Casimir inequalities for the spin-(½, ½, 1) Heisenberg period-three chain

Each cell n ∈ ℤ has spins aₙ, bₙ and cₙ of lengths ½, ½ and 1 (ħ = 1), and

H = Σₙ [2 aₙ·bₙ + 4 bₙ·cₙ + cₙ·aₙ₊₁].

Bound the ground-state energy per cell, e, in exact rationals by adding angular momenta.

Bounds and percentage ranges are rounded outwards (lower ends down, upper ends up). The gap and percentages come from the printed bounds.

Averaged over n, let x = ⟨aₙ·bₙ⟩, y = ⟨bₙ·cₙ⟩ and z = ⟨cₙ·aₙ₊₁⟩, so that e = 2x + 4y + z. A block here is two groups of spins, with one coupling inside each and one between them. The pairs in a group of total length A add up to [A(A + 1) − Σs(s + 1)]/2, and groups of lengths A ≥ B have a scalar product in [−B(A + 1), AB]. A block's lowest level is a linear inequality on the means, and a linear program combines these.

Single bonds give x ≥ −3/4, y ≥ −1 and z ≥ −1, so e ≥ −3/2 − 4 − 1 = −13/2 = −6.5.

Blocks of three spins:
- b₁·(a₁ + c₁) ≥ −½×(3/2 + 1), so x + y ≥ −5/4 (the last optimum had −7/4).
Then e = 2(x + y) + 2y + z ≥ −5/2 − 2 − 1 = −11/2 = −5.5. An optimal point is x = −1/4, y = −1, z = −1. Such blocks of four, five or six gain nothing in x, y and z alone.

All two-group blocks of up to six among seven consecutive spins (ordered a₁, b₁, c₁, a₂, …), with 18 unknowns, stay at −11/2.

From above, take products of blocks in which two groups at full length are coupled to their least total spin. The projection theorem gives the moments, and a bond between blocks has their product. Periods of 1, 2 and 3 cells were searched.
- Single spins, repeated every two cells: point a₁, c₁, b₂ up and b₁, a₂, c₂ down. Then x = −1/4, y = −1/2 and z = −1/2, so e ≤ −3.
- Pairs, repeated every two cells: couple c₁ with b₁ to total spin ½, pointing up, so that ⟨b₁·c₁⟩ = −1, ⟨cᶻ₁⟩ = 2/3 and ⟨bᶻ₁⟩ = −1/6; likewise c₂ with b₂, pointing down; point a₁ up and a₂ down. Then x = −1/12, y = −1 and z = −1/3, so e ≤ −9/2 = −4.5.
- Up to five spins, repeated every cell: couple b₁ + a₂ (spin 1) with c₁ to a singlet, so that, for example, ⟨b₁·c₁⟩ = −1. Then x = 0, y = −1 and z = −1, so e ≤ −5.

Numerically, weighted clusters of 11 spins certify e ≥ −5.1544 (0.5 s for the best cluster tried), and a matrix-product state of bond dimension 32 certifies e ≤ −5.1528 (0.6 s). The gap between the rational bounds −11/2 and −5 is 0.500, about 9.7% of |e| ≈ 5.1528. By the numerical bounds, the rational lower bound's own error is 69 to 70% of that gap.

The matrix-product state has x = −0.161, y = −0.972 and z = −0.943 (uncertified). Its excess over −11/2 is the sum of each inequality's slack times its multiplier:

inequality | slack | multiplier | product
x + y ≥ −5/4 | 0.117 | 2 | 0.234
y ≥ −1 | 0.028 | 2 | 0.056
z ≥ −1 | 0.057 | 1 | 0.057

These products, from the rounded means, add up to 0.347.